Closing an energy window from both sides: 5 electrons in 8 orbitals of the radical cation of diacetylene

C₄H₂⁺, the radical cation of diacetylene (SMILES C#CC#C, with its heavy atoms numbered from the left). It lies along z. Bond lengths in Å: C1–C2, C3–C4 1.23; C2–C3 1.33. We keep 5 electrons in 8 localized ROHF/6-31G orbitals of the doublet, and freeze the other 20. Filled in the mean field: 1 = πx(C1–C2), 2 = πx(C3–C4). Half filled: 3 = py(C1) + py(C2) − py(C3) − py(C4). Empty: 4 = πx*(C1–C2), 5 = πx*(C3–C4), 6 = πy*(C3–C4), 7 = outer πx(C1–C2), 8 = outer πx(C3–C4). Outer orbitals lie beyond the valence shells.

H = Σ h_pq E_pq + ½ Σ (pq|rs)(E_pq E_rs − δ_qr E_ps), where E_pq = a_p†a_q + b_p†b_q, and a and b annihilate up and down electrons. Our bounds are for this finite model, defined by these rounded integrals, with h_pq = h_qp, (pq|rs) = (qp|rs) = (rs|pq) and all others zero. Repulsion integrals under 15 were replaced by their mean field. All energies are in millihartree.
h11 = −1926, h22 = −1926, h33 = −1923, h44 = −1565, h55 = −1565, h66 = −1589, h77 = −927, h88 = −861, h12 = −65, h14 = 95, h15 = −12, h17 = 155, h18 = −16, h24 = 12, h25 = −95, h27 = 18, h28 = 155, h36 = 73, h45 = 136, h47 = −35, h48 = 15, h57 = −5, h58 = 6, h78 = −61
(11|11) = 475, (11|22) = 220, (11|33) = 320, (11|44) = 483, (11|55) = 231, (11|66) = 225, (11|77) = 388, (11|88) = 195, (22|22) = 475, (22|33) = 320, (22|44) = 231, (22|55) = 483, (22|66) = 444, (22|77) = 209, (22|88) = 382, (33|33) = 341, (33|44) = 329, (33|55) = 329, (33|66) = 348, (33|77) = 279, (33|88) = 276, (44|44) = 511, (44|55) = 243, (44|66) = 236, (44|77) = 396, (44|88) = 201, (55|55) = 511, (55|66) = 467, (55|77) = 216, (55|88) = 390, (66|66) = 504, (66|77) = 210, (66|88) = 368, (77|77) = 347, (77|88) = 188, (88|88) = 351
(14|14) = 142, (15|15) = 16, (17|17) = 55, (24|24) = 16, (25|25) = 142, (28|28) = 55, (36|36) = 88, (47|47) = 55, (56|56) = 20, (58|58) = 57, (78|78) = 20
(11|15) = −45, (11|17) = −80, (11|18) = 16, (11|24) = −41, (11|25) = 47, (11|28) = −15, (11|36) = −66, (11|48) = 23, (11|57) = 15, (11|78) = −29, (22|14) = −47, (22|15) = 41, (22|17) = −15, (22|24) = 45, (22|27) = −18, (22|28) = −79, (22|36) = 28, (22|48) = −17, (22|57) = −20, (22|58) = 22, (22|78) = 46, (33|17) = −45, (33|28) = −46, (44|15) = −44, (44|17) = −98, (44|18) = 18, (44|24) = −43, (44|25) = 52, (44|28) = −19, (44|36) = −69, (44|45) = 15, (44|48) = 26, (44|57) = 17, (44|78) = −29, (55|14) = −52, (55|15) = 43, (55|17) = −19, (55|24) = 44, (55|27) = −23, (55|28) = −96, (55|36) = 28, (55|45) = 15, (55|48) = −20, (55|57) = −23, (55|58) = 23, (55|78) = 46, (66|14) = −48, (66|15) = 36, (66|17) = −19, (66|24) = 38, (66|27) = −20, (66|28) = −87, (66|36) = 41, (66|48) = −17, (66|57) = −19, (66|58) = 27, (66|78) = 40, (77|15) = −31, (77|17) = −50, (77|24) = −29, (77|25) = 44, (77|36) = −52, (77|47) = −15, (77|48) = 16, (77|78) = −25, (88|14) = −24, (88|15) = 29, (88|24) = 32, (88|25) = −42, (88|28) = −52, (88|36) = 47, (88|58) = 35, (88|78) = 31
(12|14) = −25, (12|25) = 25, (14|45) = −26, (14|47) = −70, (14|78) = −33, (15|36) = 15, (17|36) = 16, (24|36) = 15, (25|36) = −85, (25|45) = 26, (25|58) = −69, (28|58) = −23, (36|45) = −15, (36|58) = 44

We want a narrow window on the energy E of the lowest doublet. Is the lower bound or the trial state more at fault? The variational 2-RDM (two-electron reduced density matrix) lower bound, or bootstrap, is a semidefinite program. Its unknowns are the one- and two-body moments (expectation values), and it minimizes ⟨H⟩ under conditions that the true state meets. The moments that it finds, the minimizer, need not be those of any state. They can be taken real, and averaged over spin rotations and the changes of orbitals' signs that leave H unchanged. For an open shell, averaging over rotations makes the program smaller but the bound weaker. We start with the sum rules ⟨N⟩ = 5, ⟨E_pq N⟩ = 5⟨E_pq⟩ and ⟨S²⟩ = ¾, and with ⟨O†O⟩ ≥ 0 for every O that removes two electrons (the P condition), adds two (Q) or moves one (G). At each step we try further conditions, going on to larger ones, up to a limit, if none gains much. We shortlist them by their results, and from that list keep the cheapest that gains at least three quarters as much as the best. We then try some larger trial states, and take the smallest that would gain more than that condition did. As if full CI were out of reach, we allow at most 856 coefficients.

For orbital 1, say, α1 = a1†a1, β1 = b1†b1, α1′ = 1 − α1, n1 = E11, m1 = 2 − n1, q1 = n1 − 1, S1 is its spin, and z1, s1 and d1 project on zero, single and double occupation. A configuration lists the number of electrons in each orbital. The upper bound comes from a cheap configuration-interaction (CI) trial state, here CI in the configurations 21200000, 12200000, 01220000, 20101100, 21000200, 11201000, 11210000, 21100100, 20210000 and 11200010, at −6556.825. Its main configurations, with their weights rounded down, are 21200000 64.3%, 12200000 29.2%, 11201000 1.6%, 11210000 1.2%, 01220000 1.2%, 20101100 1.0%. We start from the minimizer's likeliest configuration, and add others, now and later, in order of their gains in perturbation theory. Numbers are computed in floating point unless they are called proved. Proved bounds are rounded outwards. Unproved energies and gains can be off by 1 in their last digit, as we round them so that they add up. Working uses the printed numbers, an expectation value given without working uses the unrounded moments, and a 0 may be a small number rounded.

Step 1. P, Q and G give −6605.550, which leaves a gap of 48.725. We show a few of the moments, rounded, in units of 10⁻⁴. We mostly pick ones that differ a lot from the trial state's, or that a test below depends on.
moment | meaning | trial state | minimizer
q3 | excess electrons in orbital 3 | 9744 | 6891
s3 | orbital 3 singly occupied | 149 | 2954
z2 | πx(C3–C4) empty | 127 | 238
m1n4 | holes in πx(C1–C2) times electrons in πx*(C1–C2) | 630 | 1356
m2n5 | holes in πx(C3–C4) times electrons in πx*(C3–C4) | 377 | 1364
E52² | a pair from πx(C3–C4) to πx*(C3–C4) | 0 | −2123
E52E63 | electrons from πx(C3–C4) to πx*(C3–C4) and from orbital 3 to πy*(C3–C4) | 1169 | 2388
Against the trial state, the minimizer changes the terms of H that move no electrons by +21.59. Among the others, it saves most on moving a pair from πx(C3–C4) to πx*(C3–C4) (−30.14), then two electrons from πx(C3–C4) and orbital 3 to πx*(C3–C4) and πy*(C3–C4) (−20.73), then a pair from πx(C1–C2) to πx*(C1–C2) (−12.39).

Erdahl's T1 condition is ⟨O†O + OO†⟩ ≥ 0 for any sum O of products of three annihilators. The three-body terms cancel. T2 is like T1, but for products of a creator followed by two annihilators. The negative eigenvalues of the whole T1 matrix, over spin orbitals, add up to −3319 in those units, with most weight on products of the orbitals 125 (11%), 134 (11%), 225 (9%) and 124 (9%). Those of T2 add up to −10015, led by 5†25 (4%), 4†25 (4%), 4†24 (4%) and 5†14 (4%).

To find the numbered tests, we scan thousands of simple inequalities at the minimizer, and pick a few that it breaks, favouring short ones with a large estimated gain.

(1) X = α1′ + α2′ − α4 − α5 takes integer values, so X(X − 1) ≥ 0.
⟨½X(X − 1)⟩ = ⟨α4 + α5 + α1′α2′ − α1′α4 − α1′α5 − α2′α4 − α2′α5 + α4α5⟩ = 364 + 359 + 215 − 343 − 271 − 230 − 344 + 117 = −133, which is impossible. The trial state gives 0.8.

(2) X = m2 − n5, or 2 less the electrons in πx(C3–C4) and πx*(C3–C4), takes integer values, so X² ≥ X.
⟨X⟩ = ⟨m2 − n5⟩ = 4707 − 718 = 3989
⟨X²⟩ = ⟨m2 + n5 + 2 z2 + 2 d5 − 2 m2n5⟩ = 4707 + 718 + 2(238) + 2(240) − 2(1364) = 3653
⟨½X(X − 1)⟩ = ½(3653) − ½(3989) = −168, which is impossible. The trial state gives 20.4.

Braces limit O to some orbitals. Three sets in braces give the orbitals for each of O's three factors. Doublet or quartet limits O to that spin. We can ask that a few orbitals have a positive reduced density matrix, with only the electron numbers and spins that the other orbitals can complete. Its higher moments are new unknowns, shared with any other condition on those orbitals.
A condition's cost is its number of Lagrange multipliers: one for an equation or inequality, and r(r + 1)/2 for each spin block with r rows, which makes 6304 for P, Q and G. Its least eigenvalue is that of its matrix at the current minimizer, in the moments' units, with a row for each distinct product of operators. Its gain is the rise in the bound when we add it and solve again. A density matrix has a row for each allowed state. Higher moments are chosen to make the least eigenvalue as large as possible, even where kept conditions share them.
To search for good orbitals for a type of condition, we estimate the gains of many choices, solve with up to three of the most promising, and list the best. Other candidates may just take the orbitals of a numbered test. In all we solve with 10 conditions, and list 8.
condition | cost | least eigenvalue | gain
(1) alone | 1 | – | 0.956
density matrix of {2,5} | 15 | −22 | 0.622
(2) for every choice of orbitals | 28 | – | 0.661
quartet T2 on {1,2,4,5} | 300 | −148 | 3.578
T2 on {1,2,4} | 423 | −95 | 0.695
density matrix of {1,2,4,5} | 847 | −5.1 | 9.259
quartet T1 | 1596 | −111 | 0.528
T1 on {4,5,6}{1,2,4,5}{1,2,3,4,5} | 1675 | −177 | 3.336
We keep the density matrix of {1,2,4,5}, and the gap falls to 39.466.

We can also lower the upper bound. The trial state has 15 coefficients, one for each spin-adapted configuration, and we try some with more.
trial state | coefficients | fall in energy
the same CI with 11101100, 10202000, 12000200, 12100100, 20200001, 02210000, 01200020 and 11200001 added | 29 | 18.614
CISD (up to two electrons moved from 21200000) | 208 | 24.027
multireference CISD (up to two electrons moved from 21200000, 12200000 or 11201000) | 416 | 27.521
CISDT (up to three electrons moved from 21200000) | 608 | 27.900
We move to the same CI with 11101100, 10202000, 12000200, 12100100, 20200001, 02210000, 01200020 and 11200001 added, at −6575.439, and the gap falls to 20.852.

Step 2. The unit is now 10⁻³.
moment | meaning | trial state | minimizer
m2 | holes in πx(C3–C4) | 597 | 452
q3 | excess electrons in orbital 3 | 969 | 669
s3 | orbital 3 singly occupied | 20 | 306
E41² | a pair from πx(C1–C2) to πx*(C1–C2) | −142 | −234
E52² | a pair from πx(C3–C4) to πx*(C3–C4) | −106 | −215

The negative eigenvalues of T1 add up to −131, led by 225 (11%), 236 (10%), 226 (10%) and 235 (8%). Those of T2 add up to −391, led by 6†36 (5%), 4†26 (4%), 6†26 (4%) and 6†14 (3%).

We solve with 18 conditions, and list 9. From a long list like this one we also drop some at random, but never the best of all.
condition | cost | least eigenvalue | gain
quartet T2 on {1,2,4,5} | 300 | 0.90 | 0.000
quartet T2 on {4,7}†{1,4,5,7,8}{2,4,5,7,8} | 465 | −0.76 | 0.094
density matrix of {1,2,3,4} | 847 | −0.25 | 1.113
T1 on {1,2,4,5,6} | 875 | −3.2 | 0.117
density matrices of {1,2,3,4} and {1,2,4,6} | 1694 | −0.25 | 1.114
T1 on {1,2,4,5,6,8} | 2695 | −4.5 | 0.227
quartet T2 on {4,5,7,8}†{1,3,4,5,7,8}{2,3,4,5,7,8} | 3570 | −1.1 | 0.218
T1 on {1,2,3,5}{1,2,3,4,6}{1,2,3,4,5,8} | 5155 | −9.3 | 0.571
T1 on {1,2,3,4,5,6,8} | 6958 | −9.6 | 0.897
The last addition has cut the gain of quartet T2 on {1,2,4,5} from 3.578 to 0.000. We keep the density matrix of {1,2,3,4}, and the gap falls to 19.739.

trial state | coefficients | fall in energy
the same CI with 02201000 and 11110100 added | 35 | 1.948
the same CI with 02201000, 11110100, 20201000 and 10200002 added | 37 | 3.096
multireference CISD (up to two electrons moved from 21200000, 12200000 or 11201000) | 416 | 8.907
CI with at most three singly occupied orbitals | 728 | 11.368
We move to the same CI with 02201000 and 11110100 added, at −6577.387, and the gap falls to 17.791.

Step 3. The unit is now 10⁻⁴.
moment | meaning | trial state | minimizer
d6 | πy*(C3–C4) doubly occupied | 52 | 93
q3 | excess electrons in orbital 3 | 9687 | 6041
s3 | orbital 3 singly occupied | 209 | 3715
S3·S6 | spin correlation of orbital 3 and πy*(C3–C4) | −157 | −175
E52² | a pair from πx(C3–C4) to πx*(C3–C4) | −1103 | −2284
Against the trial state, the minimizer changes the terms of H that move no electrons by +5.52. Among the others, it saves most on moving a pair from πx(C3–C4) to πx*(C3–C4) (−16.77), then a pair from πx(C1–C2) to πx*(C1–C2) (−14.09), then an electron from πx*(C1–C2) to πx*(C3–C4) (−5.78).

The negative eigenvalues of T1 add up to −605, led by 225 (21%), 226 (14%), 336 (12%) and 114 (5%). Those of T2 add up to −2919, led by 6†36 (6%), 6†26 (4%), 5†26 (3%) and 5†25 (3%).

(3) The spin of orbital 3 can couple to πy*(C3–C4) only while that holds one electron, and S3·S6 is −¾ in a singlet and ¼ in a triplet. So S3·S6 ≥ −¾ s6.
⟨¾ s6 + S3·S6⟩ = ¾(208) + (−175) = −19, which is impossible. The trial state gives 0.1.

(4) This tests the amplitude for moving an electron from orbital 3 to πy*(C3–C4) with the T2 operators u = b6†a3a6 and v = b3†a3a6, writing (u,v) for ⟨u†v + vu†⟩.
(u,u) = ⟨α3α6β6′ + α3′α6′β6⟩ = ⟨β6 + α3α6 − α3β6 − α6β6⟩ = 197 + 0 − 117 − 93 = −13, which is already impossible
(v,v) = ⟨α3β3′α6 + α3′β3α6′⟩ = ⟨β3 − α3β3 + α3α6 − β3α6⟩ = 8021 − 6163 + 0 − 117 = 1741
(u,v) = ⟨b6†b3 − b6†b3α3 − b6†b3α6⟩ = −7 − (−147) − (−5) = 145
For O = 13u − v, (O,O) = 169(−13) + 1741 − 26(145) = −4226, which is impossible. The trial state gives 11.7.

We solve with 10 conditions, and list 9.
condition | cost | least eigenvalue | gain
(3) alone | 1 | – | 0.018
T2 on {3,6}†{3}{6} | 13 | −24 | 0.048
(3) for every choice of orbitals | 56 | – | 0.018
quartet T1 | 1596 | 22 | 0.000
density matrices of {1,2,3,4} and {1,2,4,6} | 1694 | 0.02 | 0.001
T2 on {1,3,5,6} | 2380 | −26 | 0.055
all of T1 | 15792 | −86 | 0.608
quartet T2 | 25200 | −41 | 0.840
T2 on {1,2,4,5,7,8} | 27531 | −17 | 0.779
We keep quartet T2, and the gap falls to 16.951.

trial state | coefficients | fall in energy
the same CI with 20201000 and 01211000 added | 38 | 1.284
CI with at most one singly occupied orbital | 168 | −8.255
multireference CISD (up to two electrons moved from 21200000, 12200000 or 11210000) | 416 | 6.935
CI with at most three singly occupied orbitals | 728 | 9.420
We move to the same CI with 20201000 and 01211000 added, at −6578.671, and the gap falls to 15.667.

Step 4.
moment | meaning | trial state | minimizer
m2 | holes in πx(C3–C4) | 5775 | 4021
q3 | excess electrons in orbital 3 | 9698 | 5723
s3 | orbital 3 singly occupied | 199 | 4035
E41² | a pair from πx(C1–C2) to πx*(C1–C2) | −1447 | −2436
E52² | a pair from πx(C3–C4) to πx*(C3–C4) | −1114 | −2325

The negative eigenvalues of T1 add up to −163, led by 226 (31%), 225 (15%), 114 (12%) and 235 (6%). Those of T2 add up to −573, led by 5†25 (12%), 5†26 (6%), 6†36 (6%) and 6†35 (3%).

We solve with 5 conditions, and list 4.
condition | cost | least eigenvalue | gain
density matrix of {2,3,5,6} | 847 | −1.6 | 1.810
quartet T1 | 1596 | 20 | 0.000
all of T1 | 15792 | −42 | 0.404
T2 on {1,2,4,5,7,8} | 27531 | −6.1 | 0.159
We keep the density matrix of {2,3,5,6}, and the gap falls to 13.857.

trial state | coefficients | fall in energy
the same CI with 01202000, 10200002, 10102100 and 20110100 added | 44 | 1.964
the same CI with 01202000, 10200002, 10102100, 20110100, 02200010, 00121100, 10111100 and 11100110 added | 57 | 3.674
multireference CISD (up to two electrons moved from 21200000, 12200000 or 11201000) | 416 | 5.675
CISDT (up to three electrons moved from 21200000) | 608 | 6.054
We move to the same CI with 01202000, 10200002, 10102100 and 20110100 added, at −6580.635, and the gap falls to 11.893.

We stop here, at our limit of four steps.

T2′ extends T2 by letting each of its two squares add its own single annihilators, on any of the same orbitals, to O.
These four additions cost 27741. Leaving out each addition in turn would lose 3.858, 1.082, 0.739 and 1.810. For comparison, with the last trial state, P, Q and G would leave 20.291 with all of T1 at a cost of 15792, or 9.877 with all of T2′ at a cost of 164856.

For the member of the multiplet with Sz = S, which S₊ annihilates, instead of the average over rotations, P, Q and G alone would cost 18200 and leave an energy gap of 17.140.

For the conditions that we kept, the Lagrange multipliers write H as a constant plus terms with nonnegative expectation values (a sum-of-squares certificate, too long to print). Rounding them and the trial state, checking in exact arithmetic and rounding the result outwards proves −6592.529 ≤ E ≤ −6580.634.
Evaluating the certificate in the trial state shows where the remaining gap is, rounded so as to add up: 1.429 in P, 0.001 in Q, 5.282 in G, 1.566 in the density matrix of {1,2,4,5}, 0.842 in the density matrix of {1,2,3,4}, 1.503 in quartet T2 and 1.270 in the density matrix of {2,3,5,6}. Full CI, which is affordable here, gives −6587.105, so 6.470 of the gap is the trial state's own error.